Ground-state positivity for six Pauli strings on four qubits

Each site has a spin ½ with Pauli matrices X, Y, Z, and a string is a product of these. Without a trial state, bound ⟨O⟩ from below in every ground state, for
  (a) H = 2Y₂ − Z₁Z₂ − 2X₁Z₃ − 2X₁X₄ + 2X₃Z₄ − Y₂X₃Z₄
    O = Y₂X₃Z₄
  (b) H = Y₂ + Z₁Z₂ + 3X₁Z₃ + 2X₁X₄ − 3X₃Z₄ + Y₂X₃Z₄
    O = X₃Z₄
  (c) H = Y₂ + Z₁Z₂ + X₁Z₃ − X₁X₄ − 2X₃Z₄ + Y₂X₃Z₄
    O = −X₁Z₃

Lower bounds are rounded down. Percentages come from the rounded numbers as printed.

(a) No operator A can lower a ground state's energy E₀, so ⟨A†[H, A]⟩ = ⟨A†(H − E₀)A⟩ ≥ 0. Write Re for the Hermitian part. Squares have nonnegative means in any state. A commutator with H has mean 0 in any eigenstate. Take
  A₁ = X₂ + iZ₂
    [H, A₁] = −4iZ₂ − 4X₂ − 2iZ₁Y₂ + 2X₂X₃Z₄ + 2iZ₂X₃Z₄
    Re(A₁†[H, A₁]) = −8 − 8Y₂ + 4X₃Z₄ + 4Y₂X₃Z₄ + 2Z₁Z₂
  A₂ = X₂X₃Z₄ + iZ₂X₃Z₄
    [H, A₂] = −4iZ₂X₃Z₄ − 4X₂X₃Z₄ − 2iZ₁Y₂X₃Z₄ − 4iX₁X₂Y₃Z₄ + 4X₁Z₂Y₃Z₄ + 4iX₁X₂X₃Y₄ − 4X₁Z₂X₃Y₄ + 2X₂ + 2iZ₂
    Re(A₂†[H, A₂]) = −8 − 8Y₂ + 8X₁Z₃ + 8X₁Y₂Z₃ + 8X₁X₄ + 8X₁Y₂X₄ + 4X₃Z₄ + 4Y₂X₃Z₄ + 2Z₁Z₂
  A₃ = 2X₁Y₂X₃Y₄ + 3iX₁Y₂X₄
    [H, A₃] = 6X₁X₃Y₄ + 4iX₁X₄ − 8iY₂Y₃Y₄ − 8iY₂X₃Z₄ − 8iX₁Y₂X₄ − 12X₁Y₂X₃Y₄
    Re(A₃†[H, A₃]) = −48 + 24Y₂ + 26Y₂X₃Z₄ + 16X₁Z₃ + 16X₁X₄ − 52X₃Z₄
  A₄ = 6Z₂ − 2iX₂ − Z₁ − 2X₁Z₂Z₃ − 2X₁Z₂X₄ + 2Z₂X₃Z₄
    A₄†A₄ = 53 + 24Y₂ − 12Z₁Z₂ − 24X₁Z₃ − 24X₁X₄ + 24X₃Z₄ − 8X₁Y₂Z₃ − 8X₁Y₂X₄ + 8Y₂X₃Z₄ − 4Z₁Z₂X₃Z₄ + 8Z₃X₄
  i[H, Z₁X₂X₃Z₄]/2 = 2Z₁Z₂X₃Z₄ + Y₂X₃Z₄ − Z₁Z₂, whose mean is 0
Let W = 6Re(A₁†[H, A₁]) + Re(A₂†[H, A₂]) + Re(A₃†[H, A₃]) + A₄†A₄ + 2(i[H, Z₁X₂X₃Z₄]/2), and compare it with O term by term:
operator | coefficient in W | in 64·O
Y₂X₃Z₄ | 6·4 + 4 + 26 + 8 + 2 = 64 | 64
Y₂ | 6·(−8) − 8 + 24 + 24 = −8 | 0
X₃Z₄ | 6·4 + 4 − 52 + 24 = 0 | 0
Z₁Z₂ | 6·2 + 2 − 12 + 2·(−1) = 0 | 0
X₁Z₃ | 8 + 16 − 24 = 0 | 0
X₁Y₂Z₃ | 8 − 8 = 0 | 0
X₁X₄ | 8 + 16 − 24 = 0 | 0
X₁Y₂X₄ | 8 − 8 = 0 | 0
Z₁Z₂X₃Z₄ | −4 + 2·2 = 0 | 0
Z₃X₄ | 8 | 0
1 | 6·(−8) − 8 − 48 + 53 = −51 | 0
So 64·O = W + 51 + 8Y₂ − 8Z₃X₄. As ⟨W⟩ ≥ 0 and no string's mean exceeds 1 in size, ⟨O⟩ ≥ (51 − 8 − 8)/64 = 35/64 ≥ 0.5468.

Numerically (uncertified) the least mean is 0.588, of which the bound proves 93%.

(b) Take
  A₁ = 13X₄ + 6iX₃Y₄ − iY₂X₃Y₄
    [H, A₁] = 18Y₂X₄ + 26iY₂X₃Y₄ − 78iX₃Y₄ − 2Z₁X₂X₃Y₄ − 36X₁Y₃Y₄ + 6X₁Y₂Y₃Y₄ − 24X₁X₃Z₄ + 4X₁Y₂X₃Z₄ − 38X₄
    Re(A₁†[H, A₁]) = −988 + 468Y₂ − 484Y₂X₃Z₄ + 1260X₃Z₄ − 2Z₁Z₂ − 222X₁Z₃ − 148X₁X₄ + 72X₁Y₂Z₃ + 48X₁Y₂X₄
  A₂ = 9 − 7X₃Z₄ + 3X₁Z₃ + 2X₁X₄ + 6Y₂X₃Z₄ − 4Y₂
    A₂² = 195 − 174X₃Z₄ + 54X₁Z₃ + 36X₁X₄ + 164Y₂X₃Z₄ − 156Y₂ + 12Z₃X₄ − 24X₁Y₂Z₃ − 16X₁Y₂X₄
Let W = Re(A₁†[H, A₁]) + 3A₂²:
operator | in W | in 738·O
X₃Z₄ | 1260 + 3·(−174) = 738 | 738
Y₂ | 468 + 3·(−156) = 0 | 0
Y₂X₃Z₄ | −484 + 3·164 = 8 | 0
Z₁Z₂ | −2 | 0
X₁Z₃ | −222 + 3·54 = −60 | 0
X₁X₄ | −148 + 3·36 = −40 | 0
X₁Y₂Z₃ | 72 + 3·(−24) = 0 | 0
X₁Y₂X₄ | 48 + 3·(−16) = 0 | 0
Z₃X₄ | 3·12 = 36 | 0
1 | −988 + 3·195 = −403 | 0
So 738·O = W + 403 − 8Y₂X₃Z₄ + 2Z₁Z₂ + 60X₁Z₃ + 40X₁X₄ − 36Z₃X₄. Thus ⟨O⟩ ≥ (403 − 8 − 2 − 60 − 40 − 36)/738 = 257/738 ≥ 0.3482.

Numerically the least mean is 0.645, of which the bound proves 54%.

(c) Take
  A₁ = 7X₃ − 2iX₁Y₃
    [H, A₁] = 4Y₁Z₂Y₃ + 14iX₁Y₃ − 4X₃ − 8X₁Z₃Z₄ + 4X₁Y₂Z₃Z₄
    Re(A₁†[H, A₁]) = −56 − 8Z₁Z₂ − 106X₁Z₃ + 16X₃Z₄ − 8Y₂X₃Z₄
  A₂ = 3X₁Z₃ − 2iY₁Z₂Z₃ + 2iX₁Y₂Y₃Z₄
    A₂†A₂ = 17 + 12Z₁Z₂ + 12Y₂X₃Z₄
Let W = 3Re(A₁†[H, A₁]) + 2A₂†A₂:
operator | in W | in 318·O
X₁Z₃ | 3·(−106) = −318 | −318
Z₁Z₂ | 3·(−8) + 2·12 = 0 | 0
X₃Z₄ | 3·16 = 48 | 0
Y₂X₃Z₄ | 3·(−8) + 2·12 = 0 | 0
1 | 3·(−56) + 2·17 = −134 | 0
So 318·O = W + 134 − 48X₃Z₄. Thus ⟨O⟩ ≥ (134 − 48)/318 = 43/159 ≥ 0.2704.

Numerically the least mean is 0.522, of which the bound proves 52%.